Which operators carry a lower bound: 7 electrons in 6 orbitals of CoH(NO)₂⁺

CoH(NO)₂⁺, trigonal planar at the metal. It lies in the yz plane. Bond lengths in Å: Co–H 1.55; Co–N3, Co–N5 1.63. We keep 7 electrons in 6 localized ROHF/def2-SVP orbitals of the doublet, and freeze the other 50. Filled in the mean field: 1 = σ(N3–Co–N5), 2 = dxz(Co), 3 = σ′(N3–Co–N5). Half filled: 4 = σ(Co–H). Empty: 5 = σ*(N3–Co–N5), 6 = d(Co).

Let a_p and b_p remove an up and a down electron from orbital p, and E_pq = a_p†a_q + b_p†b_q. Then H = Σ h_pq E_pq + ½ Σ (pq|rs) (E_pq E_rs − δ_qr E_ps) is defined by these rounded integrals, with h_pq = h_qp and (pq|rs) = (qp|rs) = (rs|pq). Any others are set to zero. That can drop small repulsion integrals, apart from their mean field, which we add to h. With that and the rounding, this H is only a model of the active space. Energies are in millihartree.
h11 = −3753, h22 = −4104, h33 = −2865, h44 = −2721, h55 = −2736, h66 = −3435, h15 = 738, h34 = −121, h36 = −500, h46 = −287
(11|11) = 599, (11|22) = 663, (11|33) = 396, (11|44) = 350, (11|55) = 438, (11|66) = 564, (22|22) = 896, (22|33) = 381, (22|44) = 403, (22|55) = 441, (22|66) = 654, (33|33) = 414, (33|44) = 234, (33|55) = 392, (33|66) = 373, (44|44) = 570, (44|55) = 251, (44|66) = 369, (55|55) = 416, (55|66) = 415, (66|66) = 579
(12|12) = 23, (13|13) = 61, (14|14) = 7, (15|15) = 142, (16|16) = 22, (23|23) = 8, (24|24) = 8, (25|25) = 10, (26|26) = 27, (34|34) = 5, (35|35) = 111, (36|36) = 65, (45|45) = 2, (46|46) = 41, (56|56) = 45
(11|15) = −158, (11|34) = 25, (11|36) = 86, (11|46) = 55, (22|15) = −230, (22|34) = 35, (22|36) = 141, (22|46) = 70, (33|15) = 15, (33|34) = 12, (33|36) = −13, (33|46) = 29, (44|15) = −89, (44|34) = −10, (44|36) = 53, (44|46) = −61, (55|15) = −28, (55|34) = 15, (55|36) = 5, (55|46) = 34, (66|15) = −155, (66|34) = 26, (66|36) = 99, (66|46) = 51
(12|25) = −14, (13|14) = −4, (13|16) = −22, (13|35) = 77, (13|56) = −47, (14|16) = 4, (14|35) = −6, (14|45) = −4, (15|34) = −12, (15|36) = −86, (15|46) = −23, (16|35) = −39, (16|45) = −2, (16|56) = 16, (23|24) = 3, (23|26) = 12, (24|26) = 8, (34|36) = 9, (34|46) = 12, (35|56) = −61, (36|46) = 16

E₀ is the lowest energy of this finite-basis H for 7 electrons with total spin 1/2. ⟨H⟩ is linear in the moments γ_pq = ⟨E_pq⟩ and Γ(pq|rs) = ⟨E_pq E_rs⟩ − δ_qr γ_ps, the spin-free one- and two-electron reduced density matrices (RDMs). As H is real, we can take the state to be real, with γ_pq = γ_qp and Γ(pq|rs) = Γ(rs|pq) = Γ(qp|sr). Minimizing ⟨H⟩ over all values of the moments that meet a chosen set of necessary conditions is a semidefinite program, and gives a lower bound (the variational 2-RDM method, or bootstrap).

Our operators are the excitations E_pq, the triplet excitations M_pq = √6 b_p†a_q, the singlet pairs S_pq = b_q a_p + b_p a_q, the triplet pairs T_pq = √6 a_q a_p, the hole pairs S† and T†, and c_p = √2 a_p and c†. The square roots only clear fractions. Averaging a state over all directions of its spin leaves γ and Γ unchanged, so we always do so, for trial states too. Then γ and Γ determine the averages of our operators' products. Normal ordering gives
⟨E_pq†E_rs⟩ = δ_pr γ_qs + Γ(qp|rs)
⟨M_pq†M_rs⟩ = 3δ_pr γ_qs − Γ(qp|rs) − 2Γ(qs|rp)
⟨S_pq†S_rs⟩ = Γ(pr|qs) + Γ(ps|qr)
⟨T_pq†T_rs⟩ = Γ(pr|qs) − Γ(ps|qr)
For holes, add 2δ_pq w_rs + 2δ_rs w_pq − δ_ps w_rq − δ_rq w_ps to each Γ(pq|rs), where w = δ − γ.

The N-representability conditions that we impose are:
- Sum rules, two for the number of electrons and one for the total spin: R = Σ γ_pp − 7, R_pq = Σ_r Γ(pq|rr) − 6γ_pq and V = Σ Γ(pq|qp) + 12 are zero.
- Box bounds: 0 ≤ γ_pp ≤ 2, 0 ≤ Γ(pp|qq) ≤ 4, and any other γ is within ±1 and Γ within ±2.
- ⟨A†A⟩ ≥ 0 for each single operator A above.
- The square O†O has ⟨O†O⟩ ≥ 0 for every real combination O of the operators in a chosen basis, so that their moment matrix ⟨A†B⟩ is positive semidefinite. It has a block for each type of operator, and the constant 1 counts as type E. Complete blocks give the P (S, T), Q (S†, T†) and G (E, M) conditions.

This H is small enough to diagonalize, so we do that first. To make a trial state, we take the main kets of the exact lowest state, and optimize and round their amplitudes. This trial state, which we don't normalize, gives an upper bound. In its kets, pq creates the singlet pair a_p†b_q† + a_q†b_p†, pp creates a_p†b_p†, and a lone p creates a_p†.
ψ = 50|11 33 44 2⟩ + 34|11 33 46 2⟩ − 10|11 44 55 2⟩ + 6|11 36 44 2⟩ − 6|11 46 55 2⟩ − 5|11 34 55 2⟩ − 5|33 44 55 2⟩ + 4|11 26 33 4⟩ − 4|11 34 66 2⟩ − 4|13 44 56 2⟩ − 4|15 33 44 2⟩ − 4|33 46 55 2⟩ + 3|13 45 66 2⟩ + 3|34 55 66 2⟩ − 3|36 44 55 2⟩ − 2|11 44 66 2⟩ + 2|12 33 44 5⟩ + 2|14 33 56 2⟩ − 2|15 34 66 2⟩ + |12 33 46 5⟩ + |15 33 66 2⟩ + |15 36 44 2⟩
Its energy is U ≈ −14844.396, and its correlation energy, counted from the determinant of its most occupied natural orbitals, is 110. The orbitals hold 1.92, 1.00, 1.87, 1.55, 0.17 and 0.50 electrons, each rounded separately. By the gap we mean U minus the lower bound, and by a gain or loss a rise or fall of the lower bound. We also use E₀ to judge our progress and decide when to stop.

We start with all 157 operators in the basis. The bound is then −14872.77, and the gap is 28.37. Adding the T1 and T2 conditions as well, ⟨O†O + OO†⟩ ≥ 0 for every cubic O, would leave 9.78. The question is which of our operators the bound needs, if we let the gap grow to a limit of about 92. Choices are made before rounding, and ties or very near ties are broken arbitrarily. Gains, losses and computed bounds follow from the rounded gaps, so a very small gain or loss shows as zero. Moments, matrix entries, weights and other diagnostics are each rounded from unrounded values, so they can disagree in the last digits, or show as zero when small. Numbers are computed in floating point unless they are called proved. Proved bounds are rounded outwards, and the windows between them come from the printed numbers, as do percentages. By the minimizer we mean the optimal moments, taken near their analytic centre if they aren't unique.

Leaving aside the smallest blocks:
block | operators | gap without it | gap with no other block
E | 37 | 372 | 120.1
M | 36 | 35.4 | 1946
S | 21 | 30.5 | 3108
S† | 21 | 45.8 | 2899
T | 15 | 28.37 | 8467
T† | 15 | 31.4 | 8241

The dual solution is a certificate: it writes ⟨H⟩ as the bound plus nonnegative terms, such as weighted squares. A term's slack is its value in ψ, so the slacks add up to the gap and show where the bound, or ψ, falls short. In a tight certificate, an operator's square can therefore have a large weight only if the operator nearly annihilates ψ. A certificate's split into squares isn't unique, so squares that we quote in different places can come from different splits.

These are some of the certificate's main squares:
weight | operator | slack
158 | E44 + 0.65 E33 + 0.59 E15 − 2.77 + … | 4.4
84 | E15 + 0.88 E33 + 0.84 E55 − 2.6 + … | 2.9
66 | E35 − 0.6 E16 + 0.5 E13 − 0.46 E56 + … | 2.4
35 | S33† + 0.53 S15† − 0.38 S36† + 0.26 S11† + … | 0.5
20 | S46 − 0.67 S44 − 0.27 S66 − 0.23 S36 + … | 0.5
Since E16 puts an electron into the nearly full σ(N3–Co–N5), it nearly annihilates ψ, and its square averages to only 0.036 there.
The operator S46 − 0.5 S44 takes an electron from the combination of orbitals φ6 − 0.5φ4 (where φ_p is orbital p), which holds only 0.17 electrons. So its square averages to only 0.079 in ψ, against 0.89 for S46 alone.

Losses from leaving out sum rules instead: the R_pp → 0.18; the other R_pq → 0.00; the spin rules → 0.05; all but R → 1.7.

We first remove the whole of blocks T, c and c†, which leaves a gap of 28.37. We then try removing each operator in turn, and drop E12, E22, E23, E32, E42, E52, E62, M12, M13, M21, M23, M24, M25, M26, M32, M41, M42, M45, M52, M54, M62, S12, S14, S16, S23, S24, S25, S26, S34, S45, T12†, T23†, T24†, T25†, T26† and T45†, which add little. That leaves a gap of 28.83. From here we remove one operator at a time. Removing an operator is like adding an infinite ε to its diagonal entry in the moment matrix. As ε grows, the bound falls at the rate Z, the operator's diagonal entry in the certificate's Gram matrix. But Z shrinks as other operators take over, at first over the range r = −Z/(dZ/dε). So Zr is a rough guide to the loss. It is usually too low, and far too low if the others can't take over fully. One extra solve gives Z and r for every operator, from the interior-point solver's Hessian on the central path at a barrier weight of gap/200. The first time, we try every removal by solving again. After that we try the four with the least Zr, five at random, and those that lost least when last tried. We take the one that loses least, and the tables show it with a random sample of the others that we tried.

Next we remove these, with the gap after each: M31 → 28.85; E41 → 28.92; M33 → 28.99; E21 → 29.15; E25 → 29.15.

With 89 operators left, the gap is 29.15. We try 9 removals, and show 6.
operator | Z | r | Zr | loss
E34 | 1.9 | 0.13 | 0.25 | 0.44
E56 | 20 | 0.26 | 5.2 | 6.5
E61 | 0.24 | 1.0 | 0.24 | 0.20
E64 | 1.0 | 1.0 | 1.0 | 2.8
M16 | 3.6 | 0.20 | 0.72 | 1.0
T46† | 1.0 | 0.23 | 0.23 | 0.39
We remove E61, which moves an electron from σ(N3–Co–N5) to d(Co).

Next we remove M56, which leaves a gap of 29.70.

With 87 operators left, the gap is 29.70. We try 12 removals, and show 7.
operator | Z | r | Zr | loss
E11 | 20 | 0.37 | 7.4 | 24.4
M55 | 1.9 | 0.40 | 0.76 | 1.3
M64 | 1.3 | 0.36 | 0.47 | 0.5
S22 | 0.53 | 0.73 | 0.39 | 0.4
S55 | 22 | 0.28 | 6.2 | 3.6
T13† | 2.9 | 0.19 | 0.55 | 0.6
T46† | 1.0 | 0.25 | 0.25 | 0.4
We remove S22, which takes a singlet pair from dxz(Co).
The new minimizer has Γ(46|46) = −0.10 (0.00 in ψ; coefficient 41 in ⟨H⟩, counting every term with this moment) and Γ(26|26) = −0.08 (0.00 in ψ; coefficient 27 in ⟨H⟩). For A = S66, B = S46, C = S44 and D = S22,
⟨A†A⟩ = 2Γ(66|66) = 0.080
⟨A†B⟩ = 2Γ(46|66) = −0.099, ⟨B†B⟩ = Γ(44|66) + Γ(46|64) = 0.905
⟨A†C⟩ = 2Γ(46|46) = −0.191, ⟨B†C⟩ = 2Γ(44|46) = 1.357, ⟨C†C⟩ = 2Γ(44|44) = 2.09
⟨A†D⟩ = 2Γ(26|26) = −0.155, ⟨B†D⟩ = 2Γ(24|26) = 0.096, ⟨C†D⟩ = 2Γ(24|24) = 0.01, ⟨D†D⟩ = 2Γ(22|22) = 0.39
So O = A − 0.9B + 0.7C + 0.5D has ⟨O†O⟩ = −0.10, against 0.079 in ψ.

Next we remove these, with the gap after each: T46† → 30.5; M65 → 30.6.

With 84 operators left, the gap is 30.6. We try 11 removals, and show 8.
operator | Z | r | Zr | loss
E24 | 0.90 | 0.57 | 0.51 | 0.9
E34 | 2.1 | 0.12 | 0.25 | 0.4
E51 | 19 | 2.0 | 38 | 58.1
E64 | 1.1 | 0.93 | 1.0 | 2.9
M36 | 4.7 | 0.33 | 1.6 | 3.0
M44 | 2.3 | 0.35 | 0.81 | 0.5
S35† | 62 | 0.10 | 6.2 | 3.7
T34† | 1.3 | 0.20 | 0.26 | 0.5
We remove E34, which moves an electron from σ(Co–H) to σ′(N3–Co–N5).

Next we remove these, with the gap after each: S14† → 31.2; E14 → 31.6.

With 81 operators left, the gap is 31.6. We try 10 removals, and show 6.
operator | Z | r | Zr | loss
E24 | 0.73 | 0.57 | 0.42 | 0.9
E55 | 107 | 0.43 | 46 | 295
M35 | 4.2 | 0.15 | 0.63 | 1.4
M64 | 1.3 | 0.35 | 0.46 | 0.4
S44 | 9.5 | 0.068 | 0.65 | 0.3
T34† | 1.0 | 0.24 | 0.24 | 0.2
We remove T34†, which puts a triplet pair into σ′(N3–Co–N5) and σ(Co–H).
The new minimizer has γ55 = 0.22 (0.17 in ψ) and γ46 = 0.62 (0.67 in ψ; coefficient −574 in ⟨H⟩). For A = T15†, B = T36† and C = T34†,
⟨A†A⟩ = 6 − 3γ11 − 3γ55 + Γ(11|55) − Γ(15|51) = 0.04
⟨A†B⟩ = Γ(13|56) − Γ(16|53) = 0.056, ⟨B†B⟩ = 6 − 3γ33 − 3γ66 + Γ(33|66) − Γ(36|63) = 0.08
⟨A†C⟩ = Γ(13|54) − Γ(14|53) = −0.09, ⟨B†C⟩ = −3γ46 + Γ(33|46) − Γ(34|63) = 0.08, ⟨C†C⟩ = 6 − 3γ33 − 3γ44 + Γ(33|44) − Γ(34|43) = 0.28
So O = A − 0.7B + 0.5C has ⟨O†O⟩ = −0.075, against 0.070 in ψ.

With 80 operators left, the gap is 31.8. We try 13 removals, and show 8.
operator | Z | r | Zr | loss
E24 | 0.75 | 0.59 | 0.44 | 0.9
E51 | 19 | 2.0 | 38 | 60.4
M11 | 1.4 | 0.42 | 0.59 | 3.1
S44 | 10 | 0.072 | 0.72 | 0.7
S66 | 4.7 | 0.11 | 0.52 | 0.5
S36† | 9.0 | 0.23 | 2.1 | 50.7
T13† | 3.6 | 0.20 | 0.72 | 0.8
T14† | 1.6 | 0.32 | 0.51 | 2.7
We remove S66, which takes a singlet pair from d(Co).
The new minimizer has Γ(56|56) = −0.03 (0.02 in ψ; coefficient 45 in ⟨H⟩). For A = S66, B = S55, C = S36 and D = S33,
⟨A†A⟩ = 2Γ(66|66) = 0.090
⟨A†B⟩ = 2Γ(56|56) = −0.062, ⟨B†B⟩ = 2Γ(55|55) = 0.300
⟨A†C⟩ = 2Γ(36|66) = 0.092, ⟨B†C⟩ = 2Γ(35|65) = 0.093, ⟨C†C⟩ = Γ(33|66) + Γ(36|63) = 0.49
⟨A†D⟩ = 2Γ(36|36) = −0.13, ⟨B†D⟩ = 2Γ(35|35) = −0.67, ⟨C†D⟩ = 2Γ(33|36) = 0.39, ⟨D†D⟩ = 2Γ(33|33) = 3.50
So O = A + 0.8B − 0.5C + 0.2D has ⟨O†O⟩ = −0.066, against 0.14 in ψ.

Next we remove these, with the gap after each: M64 → 32.7; T13† → 33.3.

With 77 operators left, the gap is 33.3. We try 10 removals, and show 7.
operator | Z | r | Zr | loss
E45 | 2.3 | 0.22 | 0.51 | 9.3
E46 | 52 | 0.12 | 6.2 | 43.3
S35 | 5.6 | 0.12 | 0.67 | 0.9
S44 | 6.3 | 0.059 | 0.37 | 1.0
S34† | 11 | 0.37 | 4.1 | 37.5
S66† | 4.3 | 1.3 | 5.6 | 64.0
T15† | 17 | 0.36 | 6.1 | 5.1
We remove S35, which takes a singlet pair from σ′(N3–Co–N5) and σ*(N3–Co–N5).
The new minimizer has Γ(56|65) = −0.14 (−0.03 in ψ; coefficient 45 in ⟨H⟩) and Γ(36|55) = 0.10 (0.03 in ψ; coefficient 10 in ⟨H⟩). For A = S56, B = S35 and C = S13,
⟨A†A⟩ = Γ(55|66) + Γ(56|65) = 0.08
⟨A†B⟩ = Γ(35|56) + Γ(36|55) = 0.10, ⟨B†B⟩ = Γ(33|55) + Γ(35|53) = 0.13
⟨A†C⟩ = Γ(15|36) + Γ(16|35) = 0.39, ⟨B†C⟩ = Γ(13|35) + Γ(15|33) = −0.15, ⟨C†C⟩ = Γ(11|33) + Γ(13|31) = 1.86
So O = A − 0.6B − 0.3C has ⟨O†O⟩ = −0.11, against 0.047 in ψ.

With 76 operators left, the gap is 34.2. We try 10 removals, and show 9.
operator | Z | r | Zr | loss
E33 | 163 | 0.59 | 96 | 706
E63 | 5.8 | 2.2 | 13 | 27.1
M14 | 1.0 | 0.40 | 0.40 | 1.0
S13 | 0.37 | 0.74 | 0.27 | 0.4
S44 | 6.8 | 0.064 | 0.44 | 1.1
S46 | 14 | 0.030 | 0.42 | 1.6
S16† | 4.6 | 0.11 | 0.51 | 0.2
S35† | 47 | 0.10 | 4.7 | 4.4
T35† | 26 | 0.52 | 14 | 10.9
We remove S16†, which puts a singlet pair into σ(N3–Co–N5) and d(Co). That makes E46 matter more: its loss rises from 43.0 to 59.9.
The new minimizer has Γ(13|65) = 0.14 (0.05 in ψ; coefficient −94 in ⟨H⟩) and γ55 = 0.25 (0.17 in ψ). For A = S35†, B = S16† and C = S45†,
⟨A†A⟩ = 2 − γ33 − γ55 + Γ(33|55) + Γ(35|53) = 0.03
⟨A†B⟩ = Γ(13|65) + Γ(15|63) = 0.080, ⟨B†B⟩ = 2 − γ11 − γ66 + Γ(11|66) + Γ(16|61) = 0.08
⟨A†C⟩ = −γ34 + Γ(34|55) + Γ(35|54) = 0.07, ⟨B†C⟩ = Γ(14|65) + Γ(15|64) = −0.09, ⟨C†C⟩ = 2 − γ44 − γ55 + Γ(44|55) + Γ(45|54) = 0.50
So O = A − 0.8B − 0.2C has ⟨O†O⟩ = −0.084, against 0.012 in ψ.

With 75 operators left, the gap is 34.4. We try 11 removals, and show 8.
operator | Z | r | Zr | loss
E66 | 25 | 0.22 | 5.5 | 211.8
M14 | 1.1 | 0.42 | 0.46 | 1.0
M16 | 6.0 | 0.41 | 2.5 | 5.3
M66 | 4.7 | 0.91 | 4.3 | 5.4
S13 | 0.38 | 0.69 | 0.26 | 0.3
S44 | 5.9 | 0.065 | 0.38 | 1.1
S46 | 12 | 0.031 | 0.37 | 1.5
S56 | 4.2 | 0.10 | 0.42 | 0.3
We remove S13, which takes a singlet pair from σ(N3–Co–N5) and σ′(N3–Co–N5).
The new minimizer has Γ(56|65) = −0.16 (−0.03 in ψ; coefficient 45 in ⟨H⟩), Γ(16|35) = 0.19 (0.07 in ψ; coefficient −78 in ⟨H⟩), Γ(11|33) = 3.45, Γ(13|31) = −1.59, Γ(15|36) = 0.26 and Γ(55|66) = 0.18. For O = S56 − 0.2 S13,
⟨O†O⟩ = [Γ(55|66) + Γ(56|65)] + 0.04[Γ(11|33) + Γ(13|31)] − 0.4[Γ(15|36) + Γ(16|35)] = 0.020 + 0.074 − 0.180 = −0.086, against 0.046 in ψ.

Next we remove S56, which leaves a gap of 34.7.

With 73 operators left, the gap is 34.7. We try 10 removals, and show 6.
operator | Z | r | Zr | loss
E46 | 52 | 0.14 | 7.3 | 59.6
M14 | 1.1 | 0.42 | 0.46 | 1.1
M66 | 4.6 | 0.92 | 4.2 | 5.1
S15 | 3.6 | 0.22 | 0.79 | 1.1
T15† | 18 | 0.45 | 8.1 | 6.3
T35† | 27 | 0.54 | 15 | 10.9
We remove M14, which moves an electron from σ(Co–H) to σ(N3–Co–N5) and flips its spin.
The new minimizer has Γ(11|46) = 1.07 (1.31 in ψ; coefficient 110 in ⟨H⟩). For A = M16, B = M14 and C = M53,
⟨A†A⟩ = 3γ66 − 2Γ(11|66) − Γ(16|61) = 0.16
⟨A†B⟩ = 3γ46 − 2Γ(11|46) − Γ(14|61) = 0.21, ⟨B†B⟩ = 3γ44 − 2Γ(11|44) − Γ(14|41) = 0.45
⟨A†C⟩ = −2Γ(15|36) − Γ(16|35) = −0.70, ⟨B†C⟩ = −Γ(14|35) − 2Γ(15|34) = 0.34, ⟨C†C⟩ = 3γ33 − 2Γ(33|55) − Γ(35|53) = 5.10
So O = A − 0.5B + 0.2C has ⟨O†O⟩ = −0.082, against 0.094 in ψ.

Next we remove S44, which leaves a gap of 36.5.

With 71 operators left, the gap is 36.5. We try 12 removals, and show 6.
operator | Z | r | Zr | loss
1 | 2021 | 0.032 | 65 | 455
E45 | 2.6 | 0.26 | 0.68 | 8.6
S15 | 3.9 | 0.21 | 0.82 | 0.7
S46 | 0.36 | 0.93 | 0.33 | 0.5
S35† | 46 | 0.11 | 5.1 | 5.3
S56† | 4.6 | 0.84 | 3.9 | 3.8
We remove S46, which takes a singlet pair from σ(Co–H) and d(Co).

Next we remove these, with the gap after each: S15 → 37.4; S36 → 38.3.

With 68 operators left, the gap is 38.3. We try 9 removals, and show 8.
operator | Z | r | Zr | loss
E24 | 1.1 | 0.68 | 0.75 | 1.5
M11 | 2.1 | 0.39 | 0.82 | 18.2
M55 | 1.1 | 0.59 | 0.65 | 1.2
M66 | 4.9 | 1.0 | 4.9 | 4.4
S11 | 0.27 | 1.8 | 0.49 | 0.7
S33 | 0.28 | 1.7 | 0.48 | 0.7
S33† | 24 | 0.37 | 8.9 | 23.2
T36† | 12 | 0.43 | 5.2 | 5.7
We remove S11, which takes a singlet pair from σ(N3–Co–N5).
The new minimizer has Γ(55|55) = 0.049 (0.12 in ψ), Γ(15|15) = −0.31 (−0.22 in ψ; coefficient 142 in ⟨H⟩), Γ(11|11) = 1.75, Γ(13|13) = 0.06, Γ(33|33) = 1.76 and Γ(35|35) = −0.29. For O = S55 + 0.2 S11 + 0.2 S33,
⟨O†O⟩ = 2Γ(55|55) + 0.08Γ(11|11) + 0.08Γ(33|33) + 0.8Γ(15|15) + 0.8Γ(35|35) + 0.16Γ(13|13) = 0.098 + 0.140 + 0.141 − 0.248 − 0.232 + 0.010 = −0.091, against 0.10 in ψ.

Next we remove these, with the gap after each: S33 → 39.5; S55 → 39.5; M55 → 40.3; E24 → 41.5; E26 → 41.5.

With 62 operators left, the gap is 41.5. We try 11 removals, and show 8.
operator | Z | r | Zr | loss
E31 | 20 | 0.40 | 8.0 | 13.3
M11 | 2.6 | 0.39 | 1.0 | 18.4
M43 | 1.6 | 0.60 | 1.0 | 2.3
M63 | 0.70 | 1.9 | 1.3 | 3.2
S26† | 10 | 0.86 | 8.6 | 8.3
S35† | 29 | 0.13 | 3.8 | 3.4
S46† | 3.0 | 0.33 | 1.0 | 50.0
T56† | 0.42 | 3.6 | 1.5 | 2.3
We remove T56†, which puts a triplet pair into σ*(N3–Co–N5) and d(Co).
The new minimizer has γ55 = 0.32 (0.17 in ψ). For A = T35†, B = T16† and C = T56†,
⟨A†A⟩ = 6 − 3γ33 − 3γ55 + Γ(33|55) − Γ(35|53) = 0.16
⟨A†B⟩ = Γ(13|65) − Γ(15|63) = 0.23, ⟨B†B⟩ = 6 − 3γ11 − 3γ66 + Γ(11|66) − Γ(16|61) = 0.33
⟨A†C⟩ = 3γ36 + Γ(35|56) − Γ(36|55) = 0.80, ⟨B†C⟩ = −3γ15 + Γ(15|66) − Γ(16|65) = 0.07, ⟨C†C⟩ = 6 − 3γ55 − 3γ66 + Γ(55|66) − Γ(56|65) = 3.97
So O = A − 0.5B − 0.2C has ⟨O†O⟩ = −0.13, against 0.094 in ψ.

With 61 operators left, the gap is 43.8. We try 11 removals, and show 8.
operator | Z | r | Zr | loss
E13 | 20 | 0.38 | 7.6 | 10.9
E54 | 1.0 | 1.0 | 1.0 | 2.4
E55 | 140 | 1.3 | 182 | 625
M43 | 2.0 | 0.66 | 1.3 | 3.3
M61 | 0.44 | 2.4 | 1.1 | 2.6
M66 | 6.1 | 0.93 | 5.7 | 6.6
S13† | 25 | 0.27 | 6.8 | 2.6
S46† | 2.9 | 0.36 | 1.0 | 49.6
We remove E54, which moves an electron from σ(Co–H) to σ*(N3–Co–N5).
The new minimizer has Γ(56|65) = −0.23 (−0.03 in ψ; coefficient 45 in ⟨H⟩) and Γ(45|65) = −0.23 (0.01 in ψ; coefficient 0 in ⟨H⟩). For A = E56, B = E65, C = E35 and D = E54,
⟨A†A⟩ = γ66 + Γ(56|65) = 0.26
⟨A†B⟩ = Γ(56|56) = 0.044, ⟨B†B⟩ = γ55 + Γ(56|65) = 0.09
⟨A†C⟩ = Γ(35|65) = 0.05, ⟨B†C⟩ = Γ(35|56) = −0.03, ⟨C†C⟩ = γ55 + Γ(35|53) = 0.12
⟨A†D⟩ = γ46 + Γ(45|56) = 0.53, ⟨B†D⟩ = Γ(45|65) = −0.23, ⟨C†D⟩ = Γ(35|45) = −0.10, ⟨D†D⟩ = γ44 + Γ(45|54) = 1.59
So O = A − B − 0.6C − 0.5D has ⟨O†O⟩ = −0.21, against 0.35 in ψ.

With 60 operators left, the gap is 46.2. We try 12 removals, and show 8.
operator | Z | r | Zr | loss
E36 | 75 | 0.68 | 51 | 144.0
E43 | 1.7 | 0.58 | 1.0 | 13.8
M11 | 2.7 | 0.41 | 1.1 | 18.3
M22 | 0.60 | 2.0 | 1.2 | 3.0
M36 | 9.1 | 0.35 | 3.2 | 4.3
M61 | 0.53 | 2.4 | 1.3 | 3.1
S45† | 1.9 | 1.0 | 1.9 | 2.6
T14† | 3.2 | 0.39 | 1.2 | 6.9
We remove S45†, which puts a singlet pair into σ(Co–H) and σ*(N3–Co–N5).
The new minimizer has γ55 = 0.33 (0.17 in ψ) and Γ(34|55) = 0.21 (0.03 in ψ; coefficient 30 in ⟨H⟩). For A = S35† and B = S45†,
⟨A†A⟩ = 2 − γ33 − γ55 + Γ(33|55) + Γ(35|53) = 0.04
⟨A†B⟩ = −γ34 + Γ(34|55) + Γ(35|54) = 0.44, ⟨B†B⟩ = 2 − γ44 − γ55 + Γ(44|55) + Γ(45|54) = 0.80
So O = A − 0.5B has ⟨O†O⟩ = −0.20, against 0.064 in ψ.

Next we remove these, with the gap after each: S13† → 50.1; S35† → 50.1; S56† → 50.1.

With 56 operators left, the gap is 50.1. We try 12 removals, and show 7.
operator | Z | r | Zr | loss
E11 | 28 | 0.39 | 11 | 161.6
E13 | 31 | 0.70 | 22 | 42.7
M22 | 0.62 | 2.3 | 1.4 | 2.8
M34 | 5.2 | 0.25 | 1.3 | 5.2
M36 | 12 | 0.56 | 6.7 | 11.0
M61 | 0.63 | 2.6 | 1.6 | 3.6
S11† | 10 | 0.50 | 5.0 | 97.0
We remove M22, which flips the spin in dxz(Co).

Next we remove these, with the gap after each: M61 → 56.2; M34 → 60.2; T16† → 64.2; M35 → 68.6; M16 → 69.1; M53 → 69.1; T15† → 73.0; T36† → 73.0.

With 47 operators left, the gap is 73.0. We try 9 removals, and show 8.
operator | Z | r | Zr | loss
E11 | 32 | 0.28 | 9.0 | 202.4
E16 | 30 | 0.41 | 12 | 61.4
E64 | 2.2 | 1.5 | 3.3 | 7.2
M36 | 15 | 0.56 | 8.4 | 7.7
M44 | 2.2 | 0.94 | 2.1 | 17.0
M63 | 1.5 | 2.3 | 3.5 | 8.6
S46† | 3.6 | 0.42 | 1.5 | 50.4
T14† | 2.7 | 0.62 | 1.7 | 4.1
We remove T14†, which puts a triplet pair into σ(N3–Co–N5) and σ(Co–H).

Next we remove these, with the gap after each: T35† → 77.1; M66 → 80.9; M36 → 87.3.

Every removal that we try now would take the gap past our limit, so we stop. A check of all the removals shows that the cheapest, of E64, would raise it to 92.9. We end with these 43 operators, for which the bound is −14931.7 and the gap is 87.3:
Block E: all but E12, E14, E21, E22, E23, E24, E25, E26, E32, E34, E41, E42, E52, E54, E61 and E62
Block M: M11, M15, M43, M44, M46, M51, M63
Block S†: all but S13†, S14†, S16†, S35†, S45† and S56†

Losses don't add. Two operators that can stand in for each other lose more together than the sum, and two that need each other lose less. We try a random 40 of the 565 pairs that share an orbital or a block. These are the three that lose most relative to the sum, the two that lose least, and two more at random:
A | B | without A | without B | without both
1 | E44 | 905 | 949 | 1079
E16 | S11† | 138.8 | 137.3 | 394
E16 | S15† | 138.8 | 96.4 | 430
E16 | S46† | 138.8 | 54.5 | 190.9
E53 | S55† | 98.2 | 36.8 | 298
S11† | S24† | 137.3 | 43.2 | 179.9
S23† | S26† | 56.1 | 73.4 | 85.3

The sum-of-squares certificate for the conditions that we chose, rounded to rational numbers and verified in exact arithmetic, proves E₀ ≥ −14931.8. These are some of its main squares:
weight | operator | slack
214 | E33 + 0.84 E55 + 0.75 E15 − 3.37 + … | 13
143 | E44 − 0.67 E46 + 0.11 E66 − 1.04 + … | 3
97 | E35 + 0.6 E31 − 0.49 E56 + 0.45 E13 + … | 12
33 | M15 + 0.31 M63 − 0.15 M51 + 0.09 M43 + … | 6
24 | S33† − 0.3 S46† + 0.28 S55† + 0.24 S36† + … | 3
5.6 | S11† + 0.75 S46† + 0.71 S66† + 0.28 S55† + … | 1
The operator E44 − 2 E46 takes an electron from the combination of orbitals φ4 − 2φ6, which holds only 0.17 electrons. So its square averages to only 0.64 in ψ, against 2.6 for E44 alone.
To see why M15 and M51 go together, note that M15|33 46 55 2⟩ = −M51|11 33 46 2⟩. These kets have amplitudes −4 and 34 in ψ, so they cancel in M15 − 0.12 M51. Its square averages to 0.065 in ψ, against 0.14 for M15 alone.
Note that S33†|11 44 55 2⟩ = S55†|11 33 44 2⟩. These kets have amplitudes −10 and 50 in ψ, so they cancel in S33† + 0.2 S55†. Its square averages to 0.0073 in ψ, against 0.13 for S33† alone.

With the trial state, we have proved −14931.8 ≤ E₀ ≤ −14844.3, a window of 87.5, or 80% of ψ's correlation energy. Our earlier diagonalization gave E₀ ≈ −14848.3, so the lower bound is off by 83.5 and the upper by 4.0.